No²²⁺ with a weaker or stronger exclusion principle

The nobelium ion No²²⁺ has 80 electrons and a fixed nucleus, with H = Σᵢ(−½∇ᵢ² − 102/rᵢ) + W (continuum, nonrelativistic, atomic units), where W sums 1/rᵢⱼ over 3160 pairs. Suppose that the electrons were fermions with g spin states: g = 2 is the real case, and g = 80 has the same lowest energy as bosons. Bound the lowest energy E(g) for g = 1, 2, 3, 4, 6 and 80.

Bounds on energies and on their ratios are rounded outwards (lower ones down, upper ones up). Gaps and percentages come from the printed numbers.

Without W, shell n holds gn² particles at −5202/n²:

g | shell populations | Σ 1/(2n²) | E(g) ≥
1 | 1, 4, 9, 16, 25, 25 | 205/72 | −29623
2 | 2, 8, 18, 32, 20 | 22/5 | −45778
3 | 3, 12, 27, 38 | 91/16 | −59173
4 | 4, 16, 36, 24 | 27/4 | −70227
6 | 6, 24, 50 | 79/9 | −91324
80 | 80 | 40 | −416160

Smearing the 80 electrons to Gaussians of width s lowers their repulsion, and their difference from a screening charge (charges q shaped like exp(−r²/a²)) has a positive Coulomb energy. Dropping that square gives Onsager's inequality W ≥ Σᵢu(rᵢ) − D, with u(r) = maxₛ[Σq erf(r/√(a² + s²))/r − 1/(√(2π)s)] and D = ΣΣqq′/√(π(a² + a′²)). That leaves independent electrons, whose lowest levels we add up. This holds for every g, with g(2l + 1) places in each level of −½∇² − 102/r + u.

For g = 1, (q, a) = (2.9, 0.029), (11, 0.096), (28.7, 0.27), (37.1, 0.71) gives D ≤ 6952.16 and, per electron, the lower bounds 1s −4830.44, 2s −978.81, 2p³ −967.84, 3s −318.43, 3p³ −311.65, 3d⁵ −298.29, 4s −121.18, 4p³ −117.18, 4d⁵ −109.36, 4f⁷ −98.12, 5s −50.63, 5p³ −48.37, 5d⁵ −43.97, 5f⁷ −37.68, 5g⁹ −29.70, 6s −23.88, 6p³ −22.69, 6d⁵ −20.42, 6f⁷ −17.28, 7s −13.57, 6g⁸ −13.55, so E(1) ≥ −14547.59 − 6952.16 ≥ −21500. Hartree–Fock for 1s 2s 2p³ 3s 3p³ 3d⁵ 4s 4p³ 4d⁵ 4f⁷ 5s 5p³ 5d⁵ 5f⁷ 5g⁹ 6s 6p³ 6d⁵ 6f⁷ 6g⁹ gives E(1) ≤ −21275.

For g = 2, (q, a) = (3.2, 0.019), (13.2, 0.067), (33.2, 0.2), (30.1, 0.5) gives D ≤ 10999.45 (the unrounded sum of self-energies near 215, 1037, 2199, 723 and cross terms near 684, 597, 217, 2344, 889, 2094) and, per electron, the lower bounds 1s² −4627.02, 2s² −841.53, 2p⁶ −819.58, 3s² −236.33, 3p⁶ −224.95, 3d¹⁰ −203.10, 4s² −77.99, 4p⁶ −72.42, 4d¹⁰ −61.82, 4f¹⁴ −47.04, 5s² −31.81, 5p⁶ −29.37, 5d¹⁰ −24.91, 5f² −19.16, so E(2) ≥ −22102.46 − 10999.45 ≥ −33102. Hartree–Fock for [Xe] 4f¹⁴ 5d¹⁰ 5f² gives E(2) ≤ −32626.

For g = 3, (q, a) = (2.1, 0.012), (9.2, 0.039), (24.7, 0.11), (43.3, 0.31) gives D ≤ 14336.33 and, per electron, the lower bounds 1s³ −4470.93, 2s³ −748.43, 2p⁹ −717.23, 3s³ −188.87, 3p⁹ −174.54, 3d¹⁵ −147.55, 4s³ −58.01, 4p⁹ −52.10, 4d¹⁵ −41.31, 4f¹¹ −27.29, so E(3) ≥ −28026.64 − 14336.33 ≥ −42363. Hartree–Fock for 1s³ 2s³ 2p⁹ 3s³ 3p⁹ 3d¹⁵ 4s³ 4p⁹ 4d¹⁵ 4f¹¹ gives E(3) ≤ −41666.

For g = 4, (q, a) = (3.1, 0.012), (11.8, 0.04), (34.7, 0.12), (30.2, 0.34) gives D ≤ 17193.55 and, per electron, the lower bounds 1s⁴ −4334.95, 2s⁴ −675.77, 2p¹² −636.48, 3s⁴ −158.83, 3p¹² −142.40, 3d²⁰ −111.80, 4s⁴ −50.54, 4p¹² −44.62, 4d⁸ −34.33, so E(4) ≥ −33273.00 − 17193.55 ≥ −50467. Hartree–Fock for 1s⁴ 2s⁴ 2p¹² 3s⁴ 3p¹² 3d²⁰ 4s⁴ 4p¹² 4d⁸ gives E(4) ≤ −49571.

For g = 6, (q, a) = (4.4, 0.011), (18.6, 0.042), (31.4, 0.13), (25.4, 0.21) gives D ≤ 23118.12 and, per electron, the lower bounds 1s⁶ −4106.86, 2s⁶ −560.70, 2p¹⁸ −508.63, 3s⁶ −110.20, 3p¹⁸ −92.23, 3d²⁶ −60.24, so E(6) ≥ −41048.28 − 23118.12 ≥ −64167. Hartree–Fock for 1s⁶ 2s⁶ 2p¹⁸ 3s⁶ 3p¹⁸ 3d²⁶ gives E(6) ≤ −62884.

For g = 80, (q, a) = (4, 0.0051), (20.1, 0.01), (38, 0.018), (17.7, 0.033) gives D ≤ 146490.45 (the unrounded sum of self-energies near 1252, 16118, 32004, 3787 and cross terms near 8082, 9168, 2392, 41855, 11642, 20190) and, per electron, the lower bounds 1s⁸⁰ −1319.84, so E(80) ≥ −105587.20 − 146490.45 ≥ −252078. Hartree–Fock for 1s⁸⁰ gives E(80) ≤ −242732. By hand, 80 copies of exp(−ζr) with ζ = 102 − 5 × 79/16 = 77.3125 give −80ζ²/2 ≤ −239088.

Each gap, split by evaluating the steps in the determinant, against its exchange and self-interaction energy X (uncertified):

g | gap | gap/upper bound's size | smearing loss | dropped square | the rest | X | gap/X
1 | 225 | 1.1% | 83 | 140 | 2 | 391 | 0.58
2 | 476 | 1.5% | 207 | 266 | 3 | 492 | 0.97
3 | 697 | 1.7% | 310 | 382 | 5 | 565 | 1.2
4 | 896 | 1.8% | 400 | 490 | 6 | 621 | 1.4
6 | 1283 | 2.0% | 567 | 708 | 8 | 723 | 1.8
80 | 9346 | 3.9% | 3586 | 5690 | 70 | 1834 | 5.1

Thomas–Fermi theory would make E proportional to g^(2/3), which ratios of the bounds can test.

g | (g/2)^(2/3) | E(g)/E(2), certified | that scaling is
1 | 0.630 | 0.642 to 0.659 | too small
3 | 1.310 | 1.258 to 1.299 | too large
4 | 1.587 | 1.497 to 1.547 | too large
6 | 2.080 | 1.899 to 1.967 | too large
80 | 11.696 | 7.332 to 7.727 | too large

So the exclusion principle costs No²²⁺ between 209630 and 219452 hartree.